Magnetization curves of an Ising model on the trillium lattice, with J₁, J₂ and J₃

The infinite trillium lattice has sites (2,1,−1), (0,0,0), (−1,2,1), (1,−1,2), repeated with periods (4,0,0), (0,4,0) and (0,0,4), with metric R² = x² + y² + z². Each site has a spin σ = ±1, and H = Σ J σᵢσⱼ, counting each pair once, with couplings labelled by symmetry class.

class | R² | example | pairs per site
1 | 6 | (2,1,−1) to (0,0,0) | 3
2 | 14 | (0,0,0) to (3,2,1) | 6
3 | 16 | (0,0,0) to (4,0,0) | 3

Bound the least energy per site E₀ at each magnetization M from 0 to 1/2, for (J₁, J₂, J₃) = (10, 2, 11).

With spatial averages M = ⟨σ⟩ and C = ⟨σᵢσⱼ⟩, the energy per site is E = 3J₁C₁ + 6J₂C₂ + 3J₃C₃. An inequality that holds in every state of a small cluster can be averaged over all the cluster's symmetry images. That makes it a linear constraint on these moments in any configuration, periodic or not. Below, a, b, c, … are the values on a cluster's sites, in order, and brackets give the classes of their pairs. Coexisting domains of two structures attain the chord between their points (M, E). Kanamori's method proves a chord to be E₀ by writing E minus the chord as a sum of nonnegative terms.

For (10, 2, 11), E = 30C₁ + 12C₂ + 33C₃. A search of periodic cells suggests these structures, with moments (M, C₁, C₂, C₃):
I: σ = −1 only where x − y + z ≡ 0, 2 mod 8 (8-site cell); (0, 0, 0, −1); E = −33
II: σ = −1 only at (2,1,−5), (1,3,−2), (0,0,0), (0,12,0), (−5,−2,1), (3,2,1), (1,−9,2), (1,−1,2), (−2,1,3), with periods (4,0,4), (0,4,4), (8,8,−8) (24-site cell); (1/4, −1/6, 1/6, −1/2); E = −39/2
III: σ = −1 only where 2x + 2y + z ≡ 0, 1, 11 mod 12 (12-site cell); (1/2, 0, 1/3, 0); E = 4

On the pair a (0,0,0), b (4,0,0) [in class 3], L₁ = ⟨(1−a)(1−b)⟩ = 1 − 2M + C₃ ≥ 0.
On the triangle a (2,1,−1), b (0,0,0), c (4,0,0) [ab, ac in class 1; bc in 3], ⟨(a+b+c)²⟩ = 3 + 4C₁ + 2C₃ ≥ 1, as the sum is odd, so L₂ = 1 + 2C₁ + C₃ ≥ 0.
On the tetrahedron a (2,1,−1), b (0,0,0), c (4,0,0), d (2,1,3) [ab, ac in 1; bd, cd in 2; ad, bc in 3], ⟨(a+b+c+d−1)²⟩ = 5 − 8M + 4C₁ + 4C₂ + 4C₃ ≥ 1, so L₃ = 1 − 2M + C₁ + C₂ + C₃ ≥ 0.
On a (2,1,−1), b (0,0,0), c (4,0,0), d (4,4,0), e (3,2,1), f (1,−1,2), g (1,3,2), k (5,3,2), l (2,1,3), add these lines, whose means follow the arrows:
  −2(a + c + d + g + k + l) − 4e → −16M
  5(ac + gl) + 4(ae + ce + de + eg + ek + el) + 3(ab + fl) + 2dk − 6bf → 36C₁
  2(ad + ck + dg + kl) − (ag + cl) − 3(af + bl) − 6(bg + cf) → −12C₂
  6(bc + fg) + 2(al + cd + gk) → 18C₃
  2(ak + dl) − 4cg → 0, in a further class 4, with R² = 22
Over 2⁹ states the least sum is −22, so L₄ = 11 − 8M + 18C₁ − 6C₂ + 9C₃ ≥ 0.
Chord I–II is not proved: E − (54M − 237/7) = (75/7)L₁ + (27/7)L₂ + (102/7)L₃ + (3/7)L₄ ≥ 0 falls 6/7 short, at moments (1/7, −1/7, 1/7, −5/7) for which no structure was found.
On a (2,1,−1), b (0,0,0), c (4,0,0), d (0,4,0), e (−1,2,1), f (3,2,1), g (1,−1,2), k (1,3,2), l (2,1,3), m (0,0,4), add:
  −2(a + c + d + e + g + m) − 3(f + k + l) − 5b → −26M
  ab + ac + af + be + bg + cf + de + dk + ek + fk + fl + gl + gm + kl + lm → 15C₁
  bf + bk + bl + cl + df + km → 6C₂
  al + bc + bd + bm + ef + gk → 6C₃
Over 2¹⁰ states the least sum is −11, so L₅ = 11 − 26M + 15C₁ + 6C₂ + 6C₃ ≥ 0.
Chord II–III is exact, as E − (94M − 43) = 21L₁ + 2L₅ ≥ 0.

A linear program at fixed M also bounds E₀, starting from the range that the one-site moment leaves each term alone (Fréchet's inequalities). The table gives its bound at the M of I, II and III as larger clusters are admitted, and the worst gap there, relative to the 33 by which I beats a random arrangement with the same M, which has E = 0.

M | 0 | 1/4 | 1/2 | gap
each term alone (Fréchet) | −75 | −75/2 | 0 | 127%
plus L on ≤ 3 sites | −45 | −30 | 0 | 36%
plus L on ≤ 4 sites | −33 | −21 | 0 | 12%
plus L on ≤ 9 sites | −33 | −159/8 | 0 | 12%
plus L on ≤ 10 sites | −33 | −39/2 | 4 | 0

The searches whose results were kept took 0.6 s.